A sum of squares for the XY model in a field on a tetrahedron

Each site has a spin ½ with Pauli matrices X, Y, Z, and a string is a product of these. Enclose the lowest eigenvalue E₀ of
  (a) H = −X₁X₂ − X₁X₃ − X₁X₄ − X₂X₃ − X₂X₄ − X₃X₄ − Y₁Y₂ − Y₁Y₃ − Y₁Y₄ − Y₂Y₃ − Y₂Y₄ − Y₃Y₄ − Z₁ − Z₂ − Z₃ − Z₄
  (b) H = X₁X₂ + X₁X₃ + X₁X₄ + X₂X₃ + X₂X₄ + X₃X₄ + 3Y₁Y₂ + 3Y₁Y₃ + 3Y₁Y₄ + 3Y₂Y₃ + 3Y₂Y₄ + 3Y₃Y₄ − 2X₁ − 2X₂ − 2X₃ − 2X₄
  (c) H = 4X₁X₂ + 4X₁X₃ + 4X₁X₄ + 4X₂X₃ + 4X₂X₄ + 4X₃X₄ + Y₁Y₂ + Y₁Y₃ + Y₁Y₄ + Y₂Y₃ + Y₂Y₄ + Y₃Y₄ − 3Z₁ − 3Z₂ − 3Z₃ − 3Z₄

Bounds are rounded outwards (lower ones down, upper ones up). Percentages come from the rounded numbers as printed.

(a) Giving each term its own lowest eigenvalue, E₀ ≥ −16. The aim is to write the energy as a constant plus squares A†A, whose means cannot be negative. H is unchanged by the site permutations (1 2 3 4) and (1 2). Average the ground state over the group that these generate, and write ≃ between operators that then have equal means. Then H ≃ −6X₁X₂ − 6Y₁Y₂ − 4Z₁. In A†A, two strings with real coefficients leave a cross term only if they commute, and a relative factor i reverses that. Take
  A₁ = 4Y₁Y₃ − 4Y₃Y₄ − 2Z₄ − 2iX₁Y₂ − 9iY₁X₃ + 5iY₂X₃ + 5iY₁X₄ − 2iY₂X₄ + 6iX₃Y₄ − 4iX₁Y₂Z₃ + 4iY₂Z₃X₄
    A₁†A₁ = 243 − 120Y₁Y₄ − 56Y₁Y₃Z₄ − 88Z₁Y₂Y₃ − 120Z₃ + 80Y₁Y₂Z₃ + 120Y₁Z₃Y₄ + 54Y₁Y₂X₃X₄ − 24Y₂Z₃Y₄ − 32Y₂Y₃Z₄ − 56X₁Y₂X₃Y₄ + 52Y₂Y₄ − 134X₃X₄ − 20X₁X₃ − 24X₁X₄ − 110Y₁Y₂ ≃ 243 − 178Y₁Y₂ − 120Z₁ − 2Y₁Y₂X₃X₄ − 178X₁X₂
Let W = A₁†A₁, and compare it with the energy term by term:
operator | coefficient in W | in 30H
X₁X₂ | −178 | −180
Y₁Y₂ | −178 | −180
Z₁ | −120 | −120
Y₁Y₂X₃X₄ | −2 | 0
1 | 243 | 0
So 30H ≃ W − 243 − 2X₁X₂ − 2Y₁Y₂ + 2Y₁Y₂X₃X₄. As ⟨W⟩ ≥ 0 and no string's mean exceeds 1 in size, E₀ ≥ (−243 − 2 − 2 − 2)/30 = −83/10 = −8.3.

For an upper bound, start from the state with X₁X₂ = Y₁Y₂ = X₃X₄ = Y₃Y₄ = 1. With c = cos θ and s = sin θ, U = exp(iθG/2) has U†PU = cP + i·sPG if P anticommutes with G. Apply U in turn for
  G = X₁Z₂Y₄, c₁ = 3/5, s₁ = −4/5
  G = X₂Y₃Z₄, c₂ = 21/29, s₂ = 20/29
  G = Y₁Z₂X₃, c₃ = 24/25, s₃ = 7/25
Only products of the fixed strings have nonzero means in the starting state, so ⟨X₁X₂⟩ = ⟨X₃X₄⟩ = c₁ = 3/5, ⟨X₁X₃⟩ = ⟨X₂X₄⟩ = s₂c₃ + c₁c₂s₃ = 2841/3625, ⟨X₁X₄⟩ = ⟨X₂X₃⟩ = c₁s₂c₃ + c₂s₃ = 3/5, ⟨Y₁Y₂⟩ = ⟨Y₃Y₄⟩ = c₂c₃ − c₁s₂s₃ = 84/145, ⟨Y₁Y₃⟩ = ⟨Y₂Y₄⟩ = −s₁c₃ = 96/125, ⟨Y₁Y₄⟩ = ⟨Y₂Y₃⟩ = −s₁c₂ = 84/145, ⟨Z₁⟩ = ⟨Z₂⟩ = ⟨Z₃⟩ = ⟨Z₄⟩ = 0. This gives ⟨H⟩ = −3/5 − 2841/3625 − 3/5 − 3/5 − 2841/3625 − 3/5 − 84/145 − 96/125 − 84/145 − 84/145 − 96/125 − 84/145 = −1134/145 ≤ −7.8206.

Hence −8.3 ≤ E₀ ≤ −7.8206, a gap of 6.1% of the trial energy's depth below the spectrum's mean (at 0). Numerically (uncertified) E₀ ≈ −8.0000, so the lower bound has 63% of the slack.

(b) Term by term, E₀ ≥ −32. Average as before. Then H ≃ 6X₁X₂ + 18Y₁Y₂ − 8X₁. Take
  A₁ = 9 + 6Y₁Y₃ + 6Y₁Y₄ + 6Y₃Y₄ − 5X₁ − 2X₂ − 5X₃ − 4X₄ − iY₁Z₂ − 3iZ₁Y₂ − 3iY₂Z₃ − 4iY₂Z₄ − 2iZ₂Y₄
    A₁†A₁ = 298 + 180Y₁Y₃ + 184Y₁Y₄ + 180Y₃Y₄ − 90X₁ − 36X₂ − 90X₃ − 72X₄ − 24Y₁X₂Y₃ − 48Y₁Y₃X₄ + 36X₁Y₂Y₃ + 36Y₁Y₂X₃ − 24Y₁X₂Y₄ − 60Y₁X₃Y₄ + 36X₁Y₂Y₄ + 48Y₁Y₂X₄ − 60X₁Y₃Y₄ − 24X₂Y₃Y₄ + 36Y₂X₃Y₄ + 48Y₂Y₃X₄ + 26X₁X₂ + 50X₁X₃ + 40X₁X₄ − 22Z₁Z₂ + 34Y₁Y₂ + 20X₂X₃ + 32X₂X₄ − 12Z₂Z₃ − 32Z₂Z₄ + 40Y₂Y₄ + 40X₃X₄ + 30Y₂Y₃ + 18Z₁Z₃ + 24Z₁Z₄ + 24Z₃Z₄ ≃ 298 + 648Y₁Y₂ − 288X₁ + 208X₁X₂
Let W = A₁†A₁:
operator | in W | in 36H
X₁X₂ | 208 | 216
Y₁Y₂ | 648 | 648
X₁ | −288 | −288
1 | 298 | 0
So 36H ≃ W − 298 + 8X₁X₂. Thus E₀ ≥ (−298 − 8)/36 = −17/2 = −8.5.

For an upper bound, take these blocks side by side (unnormalized, with Z = 1 on ↑):
  |↑↓⟩ − |↓↑⟩ on sites 1 and 3, with ⟨X₁⟩ = ⟨Y₁⟩ = ⟨X₃⟩ = ⟨Y₃⟩ = 0, ⟨X₁X₃⟩ = ⟨Y₁Y₃⟩ = −1
  |↑↓⟩ − |↓↑⟩ on sites 2 and 4, with ⟨X₂⟩ = ⟨Y₂⟩ = ⟨X₄⟩ = ⟨Y₄⟩ = 0, ⟨X₂X₄⟩ = ⟨Y₂Y₄⟩ = −1
A term's mean is the product of its parts' means in the blocks. This gives ⟨H⟩ = −1 − 1 + 3·(−1) + 3·(−1) = −8.

Hence −8.5 ≤ E₀ ≤ −8, a gap of 6.3% of the trial energy's depth below the spectrum's mean (at 0). Numerically E₀ ≈ −8.0000, so the lower bound has all of the slack.

(c) Term by term, E₀ ≥ −42. Average as before. Then H ≃ 24X₁X₂ + 6Y₁Y₂ − 12Z₁. Take
  A₁ = 1 + 6Y₁Y₄ + 6Y₃Y₄ − 4Z₄ − 7iX₁Y₄ − 4iX₂Y₄ − 8iX₃Y₄
    A₁†A₁ = 218 + 12Y₁Y₄ + 12Y₃Y₄ − 8Z₄ + 72Y₁Y₃ − 84Z₁ − 96Z₃ + 56X₁X₄ + 32X₂X₄ + 64X₃X₄ + 56X₁X₂ + 112X₁X₃ + 64X₂X₃ ≃ 218 + 96Y₁Y₂ − 188Z₁ + 384X₁X₂
Let W = A₁†A₁:
operator | in W | in 16H
X₁X₂ | 384 | 384
Y₁Y₂ | 96 | 96
Z₁ | −188 | −192
1 | 218 | 0
So 16H ≃ W − 218 − 4Z₁. Thus E₀ ≥ (−218 − 4)/16 = −111/8 = −13.875.

For an upper bound, take these blocks side by side:
  4|↑↑⟩ − |↓↓⟩ on sites 1 and 3, with ⟨X₁⟩ = ⟨Y₁⟩ = ⟨X₃⟩ = ⟨Y₃⟩ = 0, ⟨Z₁⟩ = ⟨Z₃⟩ = 15/17, ⟨X₁X₃⟩ = −8/17, ⟨Y₁Y₃⟩ = 8/17
  4|↑↑⟩ − |↓↓⟩ on sites 2 and 4, with ⟨X₂⟩ = ⟨Y₂⟩ = ⟨X₄⟩ = ⟨Y₄⟩ = 0, ⟨Z₂⟩ = ⟨Z₄⟩ = 15/17, ⟨X₂X₄⟩ = −8/17, ⟨Y₂Y₄⟩ = 8/17
This gives ⟨H⟩ = 4·(−8/17) + 4·(−8/17) + 8/17 + 8/17 − 3·(15/17) − 3·(15/17) − 3·(15/17) − 3·(15/17) = −228/17 ≤ −13.4117.

Hence −13.875 ≤ E₀ ≤ −13.4117, a gap of 3.5% of the trial energy's depth below the spectrum's mean (at 0). Numerically E₀ ≈ −13.7084, so the upper bound has 64% of the slack.